Building the Kantorovich potential of four electrons on 8 sites of a triangular lattice

A finite lattice model has four electrons, at most one per site. Along two unit vectors at 60°, the sites are A (1,0), B (1,1), C (0,2), D (1,2), E (0,3), F (1,3), G (1,4), H (0,5):

  A
   B
  C D
   E F
      G
     H

The Coulomb pair energy 120/r is rounded to w = 120, 69, 60, 45, 40, 33, 30, 26 at squared distances r² = 1, 3, 4, 7, 9, 13, 16, 21. The mean occupations are ρ = A 0.2, B 0.5, C 0.6, D 0.7, E 0.7, F 0.7, G 0.4, H 0.2. A plan is a mixture of configurations (lists of occupied sites) with these means, and V is the least mean repulsion of any plan. No quantum state with these occupations has less.

The pair energies are
    B   C   D   E   F   G   H
A 120  69  60  45  40  30  26
B     120 120  69  60  40  33
C         120 120  69  45  40
D             120 120  60  45
E                 120  69  60
F                     120  69
G                         120

Given any potential u on the sites, call a configuration's repulsion minus its sum of u its net energy. If c is the lowest of the 70 net energies, averaging gives V ≥ c + Σ u_i ρ_i. Start from the potential of ρ less the one unit of charge nearest the site (its own first), rounded: u = A 139, B 233, C 268, D 309, E 287, F 273, G 179, H 140. The lowest are ADEG, BDEG, with c = 384 − 139 − 309 − 287 − 179 = −530, so V ≥ −530 + 1013 = 483.

If every lowest configuration has at most k electrons in a set S, but ρ(S) > k, raising u on S by δ gains δ(ρ(S) − k), until a fuller configuration ties. Each step scans many sets for an S with a large gain. It lists the configurations that are lowest, then one that ties with them soonest and its present net energy. A site written twice counts double, and is raised by 2δ.
1. S = CEFG has ρ = 2.4 but gets 2 from ADEG, BDEG. CDEG has 3 there, at 534 − 268 − 309 − 287 − 179 = −509, so δ = 21. Now u = (139, 233, 289, 309, 308, 294, 200, 140), c = −572, V ≥ 491.4.
2. S = DEF has ρ = 2.1 but gets 2 from ADEG, BDEG, CDEG. ADEF has 3 there, at 505 − 139 − 309 − 308 − 294 = −545, so δ = 27. Now u = (139, 233, 289, 336, 335, 321, 200, 140), c = −626, V ≥ 494.1.
3. S = BCF has ρ = 1.8 but gets at most 1 from ADEF, ADEG, BDEG, CDEG. BCEF has 3 there, at 558 − 233 − 289 − 335 − 321 = −620, so δ = 6/2 = 3. Now u = (139, 236, 292, 336, 335, 324, 200, 140), c = −629, V ≥ 496.5.
4. S = FG has ρ = 1.1 but gets 1 from ADEF, BCEF, BDEG, CDEG, CDFH. CDFG has 2 there, at 534 − 292 − 336 − 324 − 200 = −618, so δ = 11. Now u = (139, 236, 292, 336, 335, 335, 211, 140), c = −640, V ≥ 497.6.
5. S = AABCGH has ρ = 2.1 but gets 2 from ADEF, BCEF, BDEG, CDEG, CDFG, CDFH. ACEF has 3 there, at 463 − 139 − 292 − 335 − 335 = −638, so δ = 2. Now u = (143, 238, 294, 336, 335, 335, 213, 142), c = −644, V ≥ 497.8.

The lowest configurations can now be mixed into ρ, and such a plan attains the bound:
probability | configuration | repulsion | sum of u
0.3 | BDEG | 120 + 69 + 40 + 120 + 60 + 69 = 478 | 1122
0.2 | BCEF | 120 + 69 + 60 + 120 + 69 + 120 = 558 | 1202
0.2 | CDFH | 120 + 69 + 40 + 120 + 45 + 69 = 463 | 1107
0.1 | ACEF | 69 + 45 + 40 + 120 + 69 + 120 = 463 | 1107
0.1 | ADEF | 60 + 45 + 40 + 120 + 120 + 120 = 505 | 1149
0.1 | CDFG | 120 + 69 + 45 + 120 + 60 + 120 = 534 | 1178
Hence V = 0.3·478 + 0.2·558 + 0.2·463 + 0.1·463 + 0.1·505 + 0.1·534 = 497.8, which is 106.13 below the mean field, Σ_{i<j} w_ij ρ_i ρ_j = 603.93. Relative to that 106.13, the gap was 14% initially, 6.0% after step 1, 1.2% after step 3 and 0.19% after step 4.

Other starting points would have given:
trial potential | u, rounded | lowest | V ≥ | gap
zero | 0, 0, 0, 0, 0, 0, 0, 0 | ACFH | 313 | 174%
the Hartree potential Σ_{j≠i} w_ij ρ_j | 220, 293, 316, 345, 323, 309, 251, 216 | ADEG | 452.6 | 43%
the Fermi–Amaldi potential, 3/4 of Σ_{j≠i} w_ij ρ_j | 165, 220, 237, 259, 242, 232, 188, 162 | ACFH | 422.9 | 71%